Two charged anyons with statistics parameter 2/3 in a trap, between two solvable couplings

Two anyons in a plane gain the phase exp(iπα), α = 2/3, on exchange, and their wavefunction vanishes at contact. They have H = ½(p₁² + p₂² + r₁² + r₂²) + V in oscillator units, with V = 3/r at distance r. E is the lowest level with relative angular momentum −2 + α and an unexcited centre of mass.

Bounds are rounded outwards (lower ones down, upper ones up), and λ's fraction of the way between the solvable couplings is rounded down. Relative errors come from the printed numbers.

Write the state as f(r) times the free r^(4/3) exp(−r²/4). On f, H = 10/3 + K + V, and means ⟨…⟩ have the weight r^(11/3) exp(−r²/2). Here Krᵏ = k rᵏ − k(k + 8/3) rᵏ⁻². With V = λ/r and ε = E − 10/3, f = Σcₖrᵏ needs k(k + 8/3)cₖ = λcₖ₋₁ + (k − 2 − ε)cₖ₋₂, with c₀ = 1.

To end at degree 1 the series needs ε = 1, and then c₁ = (3/11)λ and c₂ = −3/28 + (9/308)λ². The largest zero of c₂, λ² = 11/3, λ ≈ 1.91485, gives the nodeless ground state f ≈ 1 + 0.5222r.

To end at degree 2 the series needs ε = 2, and then c₁ = (3/11)λ, c₂ = −3/14 + (9/308)λ² and c₃ = −(75/2618)λ + (9/5236)λ³. The largest zero of c₃, λ² = 50/3, λ ≈ 4.08248, gives likewise f ≈ 1 + 1.113r + 0.2727r².

ε(λ) is concave, being a minimum of linear functions, and λ = 3 lies at least 0.50061 of the way from 1.91485 to 4.08248, so ε ≥ 1 + 0.50061 ≥ 1.500. The two exact states, used as trial states, give the tangents 1 + 1.08515 × 0.48995 ≤ 1.532 and 2 − 1.08248 × 0.43601 ≤ 1.529, whose slopes are their means of 1/r. The chord can be rescaled. Give the first problem 0.52 of the relative kinetic energy and 0.416 of the trap, and the second the rest. They use 1.91485(0.52³ × 0.416)^¼ + 4.08248(0.48³ × 0.584)^¼ ≈ 2.9998 of λ, so ε ≥ (10/3)√(0.52 × 0.416) + (13/3)√(0.48 × 0.584) − 7/3 ≥ 1.5113.

At λ = 3 itself, take ε = 1.41, the best from a scan, and stop at degree 2, working with exact coefficients and rounding only for display:
f ≈ 1 + (9/11)r + 0.11192r²
(K + V − 1.41)f ≈ 0.0002922r + 0.06603r².
Both are positive, so Barta gives ε ≥ 1.41.
With 2.455 and degree 1:
f ≈ 1 + (9/11)r
(K + V − 2.455)f ≈ −0.0004545 − 1.190r.
Their signs differ everywhere, so the mean energy is lower and ε ≤ 2.455.

⟨Krᵏ⟩ = 0 and ⟨r⟩ = μ = √2 Γ(17/6)/Γ(7/3) ≈ 2.048363 give ⟨r²⟩ = 14/3, ⟨r³⟩ = (17/3)μ and ⟨r⁴⟩ = 280/9. So Barta's unrounded f has ⟨f²⟩ ≈ 11.036, mean 1.41 + 0.105768 and variance 0.00115. The series ends at degree 3 with one change of sign at λ ≈ 2.104, where the second level is therefore at least 3, and it rises with λ, so Temple subtracts 0.00115/(3 − 1.515768).

Against the estimate ε ≈ 1.51517247 from 14 powers:
method | ε | relative error
chord | ≥ 1.500 | 1.0%
rescaled chord | ≥ 1.5113 | 0.26%
series of degree 2 | ≥ 1.41 | 6.9%
Temple | ≥ 1.51499 | 0.012%
better tangent | ≤ 1.529 | 0.91%
series of degree 1 | ≤ 2.455 | 62%
mean of Barta's f | ≤ 1.51577 | 0.039%
Hence 4.84832 ≤ E ≤ 4.84911.